Bottom of the lowest band, from local energies, in a monoclinic lattice with space group Pc

A particle in the infinite continuum has H = −∇² + V, where

V = 0.3 C₁ − 0.2 C₂ − 0.3 C₃ − 0.3 C₄
C₁ = cos x
C₂ = sin x
C₃ = cos x cos y
C₄ = sin y sin z

The coordinates are the phases bᵢ·r of the cell's reciprocal basis, so ∇² = ∂x² + 0.5∂x∂z + 1.25∂y² + 1.5∂z², with energies in units of ħ²b₁²/2m. Reciprocal vectors G = (h, j, l) have integer entries, and |G|² = h² + 0.5hl + 1.25j² + 1.5l². Bound the least energy E₀, which is measured from V's mean.

Bounds and percentage ranges are rounded outwards (lower limits down, upper ones up). Percentages come from the printed numbers.

Term by term V ≥ −(0.3×1 + 0.2×1 + 0.3×1 + 0.3×1) = −1.1, and subdividing the cell proves V ≥ v = −0.763. To improve on E₀ ≥ −0.763, write H = (∇ + ∇S)†·(∇ + ∇S) + ε, with S real and periodic. Here ε = V + ∇²S − |∇S|² is the local energy of exp(−S). The first term is nonnegative and annihilates exp(−S), so min ε ≤ E₀ ≤ max ε (Barta).

Build S from C₁, C₂, C₃ and C₄. Each symmetrized wave C below has −∇²C = tC, so its coefficient in ∇Cᵢ·∇Cⱼ is that in CᵢCⱼ times (tᵢ + tⱼ − t)/2.

wave | t | size at most
C₁ | 1 | 1
C₂ | 1 | 1
C₃ | 2.25 | 1
C₄ | 2.75 | 1
C₅ = cos y | 1.25 | 1
C₆ = sin(x − z) sin y | 3.25 | 1
C₇ = cos(x − z) sin y | 3.25 | 1
C₈ = cos 2x | 4 | 1
C₉ = sin 2x | 4 | 1
C₁₀ = sin(x + z) sin y | 4.25 | 1
C₁₁ = cos(x + z) sin y | 4.25 | 1
C₁₂ = cos 2y | 5 | 1
C₁₃ = cos 2x cos y | 5.25 | 1
C₁₄ = sin 2x cos y | 5.25 | 1
C₁₅ = cos 2z | 6 | 1
C₁₆ = sin(x − z) sin 2y | 7 | 1
C₁₇ = sin(x + z) sin 2y | 8 | 1
C₁₈ = cos 2x cos 2y | 9 | 1
C₁₉ = cos 2y cos 2z | 11 | 1

C₁² = 1/2 + (1/2) C₈, so |∇C₁|² = 1/2 − (1/2) C₈
C₁C₂ = (1/2) C₉, so ∇C₁·∇C₂ = −(1/2) C₉
C₁C₃ = (1/2) C₅ + (1/2) C₁₃, so ∇C₁·∇C₃ = (1/2) C₅ − (1/2) C₁₃
C₁C₄ = −(1/2) C₆ + (1/2) C₁₀, so ∇C₁·∇C₄ = −(1/8) C₆ − (1/8) C₁₀
C₂² = 1/2 − (1/2) C₈, so |∇C₂|² = 1/2 + (1/2) C₈
C₂C₃ = (1/2) C₁₄, so ∇C₂·∇C₃ = −(1/2) C₁₄
C₂C₄ = (1/2) C₇ − (1/2) C₁₁, so ∇C₂·∇C₄ = (1/8) C₇ + (1/8) C₁₁
C₃² = 1/4 + (1/4) C₈ + (1/4) C₁₂ + (1/4) C₁₈, so |∇C₃|² = 9/16 + (1/16) C₈ − (1/16) C₁₂ − (9/16) C₁₈
C₃C₄ = −(1/4) C₁₆ + (1/4) C₁₇, so ∇C₃·∇C₄ = (1/4) C₁₆ − (3/8) C₁₇
C₄² = 1/4 − (1/4) C₁₂ − (1/4) C₁₅ + (1/4) C₁₉, so |∇C₄|² = 11/16 − (1/16) C₁₂ + (1/16) C₁₅ − (11/16) C₁₉

For S = s₁C₁ + s₂C₂ + s₃C₃ + s₄C₄, ε has mean −0.5 s₁² − 0.5 s₂² − 0.5625 s₃² − 0.6875 s₄², and its terms include C₁ times 0.3 − s₁, C₂ times −0.2 − s₂, C₃ times −0.3 − 2.25 s₃ and C₄ times −0.3 − 2.75 s₄.

The coefficients 0.3, −0.2, −2/15 and −6/55 would make ∇²S cancel V. Tuned for a term-by-term estimate, S = 0.27 C₁ − 0.2 C₂ − 0.13 C₃ − 0.11 C₄ gives
ε = −0.074275 + 0.03 C₁ − 0.0075 C₃ + 0.0025 C₄ + 0.0351 C₅ − 0.007425 C₆ − 0.0055 C₇ + 0.01539375 C₈ − 0.054 C₉ − 0.007425 C₁₀ − 0.0055 C₁₁ + 0.0018125 C₁₂ − 0.0351 C₁₃ + 0.026 C₁₄ − 0.00075625 C₁₅ − 0.00715 C₁₆ + 0.010725 C₁₇ + 0.00950625 C₁₈ + 0.00831875 C₁₉.
The waves add up to at most 0.26972 in size, so E₀ ≥ −0.3440.

Tuned for the true minimum, S = 0.2 C₁ − 0.15 C₂ − 0.13 C₃ − 0.1 C₄ gives
ε = −0.04763125 + 0.1 C₁ − 0.05 C₂ − 0.0075 C₃ − 0.025 C₄ + 0.026 C₅ − 0.005 C₆ − 0.00375 C₇ + 0.00769375 C₈ − 0.03 C₉ − 0.005 C₁₀ − 0.00375 C₁₁ + 0.00168125 C₁₂ − 0.026 C₁₃ + 0.0195 C₁₄ − 0.000625 C₁₅ − 0.0065 C₁₆ + 0.00975 C₁₇ + 0.00950625 C₁₈ + 0.006875 C₁₉.
At (π/2, π, π/2), ε ≈ −0.1714, and subdivision proves −0.1762 ≤ ε ≤ 0.135 everywhere.

Since min ε is concave in S, it can be maximized numerically, and then proved by subdivision. The listed waves join S in order of their terms' sizes in the last ε above. The shortfall is measured from the upper end of −0.08072 ≤ E₀ ≤ −0.08071, which Ritz's method and a Schur complement give in 467 fully symmetric functions (the ground state is positive, so it has that symmetry).

waves in S | rounded coefficients of C₁, C₂, C₃, C₄ | E₀ ≥ | relative shortfall | time
C₁, C₂, C₃ and C₄ | 0.20, −0.15, −0.13, −0.10 | −0.1730 | 114% | 68 ms
+ C₅, C₉ | 0.26, −0.17, −0.11, −0.11 | −0.1282 | 59% | 79 ms
+ C₁₃, C₁₄, C₁₇ | 0.27, −0.18, −0.13, −0.11 | −0.1193 | 48% | 0.1 s
+ C₆, C₈, C₁₆, C₁₈, C₁₉ | 0.28, −0.18, −0.13, −0.11 | −0.1006 | 25% | 0.3 s
+ C₇, C₁₀, C₁₁, C₁₂, C₁₅ | 0.28, −0.19, −0.13, −0.11 | −0.0941 | 17% | 0.4 s
+ 19 more from the previous row's ε | 0.29, −0.19, −0.13, −0.11 | −0.0840 | 4.1% | 1.4 s

Add one wave to C₁, C₂, C₃ and C₄ and optimize again, for six of the 15 others. C₅ with a rounded coefficient of 0.041 gives E₀ ≥ −0.1435 (removing 32% of the shortfall), C₉ with −0.0097 gives −0.1593 (15%), C₁₃ with −0.0076 gives −0.1625 (11%), C₁₄ with 0.0075 gives −0.1643 (9.4%) and C₁₈ with 0.0023 gives −0.1662 (7.4%). C₁₇ removes little or nothing.

Second-order perturbation theory gives −0.3²×(1/2)/1 − 0.2²×(1/2)/1 − 0.3²×(1/4)/2.25 − 0.3²×(1/4)/2.75 ≈ −0.08318, which is provably too low, by 3.0% to 3.1% of |E₀|.